Delsarte–Yudin bounds for 84 particles on the sphere S⁶ with the long-range repulsion −r^(3/2)

N = 84 classical particles lie on the unit sphere in ℝ⁷, and r is the chord between two. The energy E sums −r^(3/2) over all 3486 pairs, and E₀ is its minimum.

Bounds are rounded outwards (lower ones down, upper ones up). Gaps come from the printed bounds.

With t = x·y = 1 − r²/2, a pair has f(t) = −(2 − 2t)^(3/4). The zonal polynomials of S⁶ are P₁ = t, P₂ = (7t² − 1)/6, P₃ = (3t³ − t)/2, P₄ = (33t⁴ − 18t² + 1)/16, P₅ = (143t⁵ − 110t³ + 15t)/48, P₆ = (143t⁶ − 143t⁴ + 33t² − 1)/32, … By the addition theorem, each structure factor S_k = 1 + (1/42) Σ_pairs P_k(t) is a sum of squares. For h = Σ c_k P_k,
E = 3528 c₀ − 42 h(1) + Σ_pairs (f − h) + 42 Σ_(k≥1) c_k S_k,
so E₀ ≥ 3528 c₀ − 42 h(1) if h ≤ f and c₁, c₂, … ≥ 0.

Where should h touch f? The uniform moments are ⟨t^j⟩ = 0, 1/7, 0, 1/21, 0, 5/231, … If S₁ to S_m vanished, a particle's 83 partners would have Σ t^j = 84⟨t^j⟩ − 1 = −1, 11, −1, 3, −1, 9/11, … up to j = m. Rule m, the Gauss or Radau quadrature for these sums, puts w partners at each root t of a polynomial. As f's derivatives are nonnegative, its Hermite interpolant there is an h ≤ f. Each has c_k ≥ 0, and proves E₀ ≥ 42 Σ w f. The last column is the rule's own 1 + Σ w P_(m+1)(t), which no real configuration can make negative. All entries are calculated from the unrounded t and w.
m | polynomial | t (w) | f(t) | lower bound | S_(m+1)
1 | 83t + 1 | −0.012 (83) | −1.697 | −5915.7 | −13
2 | (t + 1)(41t − 5) | −1 (9.91), 0.122 (73.09) | −2.828, −1.525 | −5860.4 | −13
3 | 38t² + 3t − 5 | −0.404 (38.38), 0.325 (44.62) | −2.170, −1.252 | −5843.37 | −3.0
4 | (t + 1)(45t² − 4t − 5) | −1 (1.91), −0.292 (44.55), 0.381 (36.54) | −2.828, −2.038, −1.174 | −5841.779 | −2.1
5 | 21t³ + 9t² − 5t − 1 | −0.676 (9.74), −0.169 (42.59), 0.417 (30.67) | −2.478, −1.891, −1.122 | −5841.362 | 1.2
At m = 6, the rule has a root outside (−1, 1). Rule 5 has S₇ = 3.0, S₈ = 0.74, S₉ = −0.42, S₁₀ = 1.2, S₁₁ = 1.4.

For an explicit h of degree 5, round the nodes to −0.7, −0.7, −0.2, −0.2, 0.4, 0.4 (doubled where h is tangent). Calculated unrounded and shown to 6 decimals, f's divided differences are
order 0: −2.503855, −2.503855, −1.928228, −1.928228, −1.146531, −1.146531
order 1: 1.104642, 1.151254, 1.205143, 1.302828, 1.433164
order 2: 0.093224, 0.107778, 0.162809, 0.217227
order 3: 0.029108, 0.050028, 0.090696
order 4: 0.019018, 0.036971
order 5: 0.01632
h = −2.503855 + 1.104642(t + 0.7) + 0.093224(t + 0.7)² + 0.029108(t + 0.7)²(t + 0.2) + 0.019018(t + 0.7)²(t + 0.2)² + 0.01632(t + 0.7)²(t + 0.2)²(t − 0.4)
= −1.681829 + 1.261036t + 0.157524t² + 0.06938t³ + 0.041867t⁴ + 0.01632t⁵
= −1.657332 + 1.286635 P₁ + 0.154595 P₂ + 0.054623 P₃ + 0.020299 P₄ + 0.005478 P₅.
Here f − h = (t + 0.7)²(t + 0.2)²(t − 0.4)² f⁽⁶⁾(ξ)/720 ≥ 0, h(1) = −0.135702 and E₀ ≥ −5841.37.

Rule 5 violates S₉ ≥ 0. Linear programs go further, with h ≤ f proved in interval arithmetic.
degree | k > 5 held at S_k ≈ 0 | nearest shells t (w) with w ≥ 0.01, uncertified | lower bound | next S_k ≤ −0.002 (k ≤ 20) | seconds
9 | 9 | −0.372 (10.81), −0.127 (35.04), 0.42 (29.94) | −5841.3470 | – | 0.04

The best of 234 numerical descents has, numerically, 35 kinds of site, with t from −0.951 to 0.617. Its verified energy gives −5841.3470 ≤ E₀ ≤ −5841.2498. Random positions average −5776.05, so the correlation energy (the amount that the upper bound saves) is 65.20. Relative to the correlation energy, the gap is 114% at degree 1, 29% at 2, 3.3% at 3, 0.81% at 4, 0.17% at 5 and 0.15% at 9.

Of the remaining gap of 0.0972, Σ (f − h) supplies 51.3% (all shares are uncertified, and from unrounded values). Here the trial's pairs are assigned to the relaxed optimum's nearest shell in t:
r | partners, relaxed | partners, trial | share of gap
1.077 | 29.9 | 31.4 | 37.8%
1.501 | 35.0 | 30.69 | 3.2%
1.656 | 10.8 | 14.67 | 0.4%
1.850 | 7.21 | 6.24 | 9.9%
The S_k supply 48.7%. Forbidding P_k at degree 9 adds the last column to the relative gap. A 0 means zero within the solvers' tolerance.
k | c_k | relaxed S_k | trial S_k | share of gap | loss
1 | 1.29 | 0 | 1.7×10⁻¹⁰ | under 0.1% | 3400%
2 | 0.155 | 0 | 4.5×10⁻⁶ | under 0.1% | 101%
3 | 0.0556 | 0 | 0.00052 | 1.2% | 24%
4 | 0.0213 | 0 | 0.015 | 13.7% | 2.9%
5 | 0.00639 | 0 | 0.054 | 14.9% | 0.58%
6 | 0 | 1.4 | 1.8 | 0% | 0
7 | 0 | 2.7 | 2.0 | 0% | 0
8 | 0 | 0.75 | 0.67 | 0% | 0
9 | 0.000905 | 0 | 0.48 | 18.9% | 0.023%

No slack term can exceed the gap, so a ground state has every r ≥ 0.13 (by interval bounds on the last f − h; the trial's least is 0.876) and S₁ ≤ 0.0972/(42c₁) ≤ 0.0018, or |Σx| ≤ 0.39.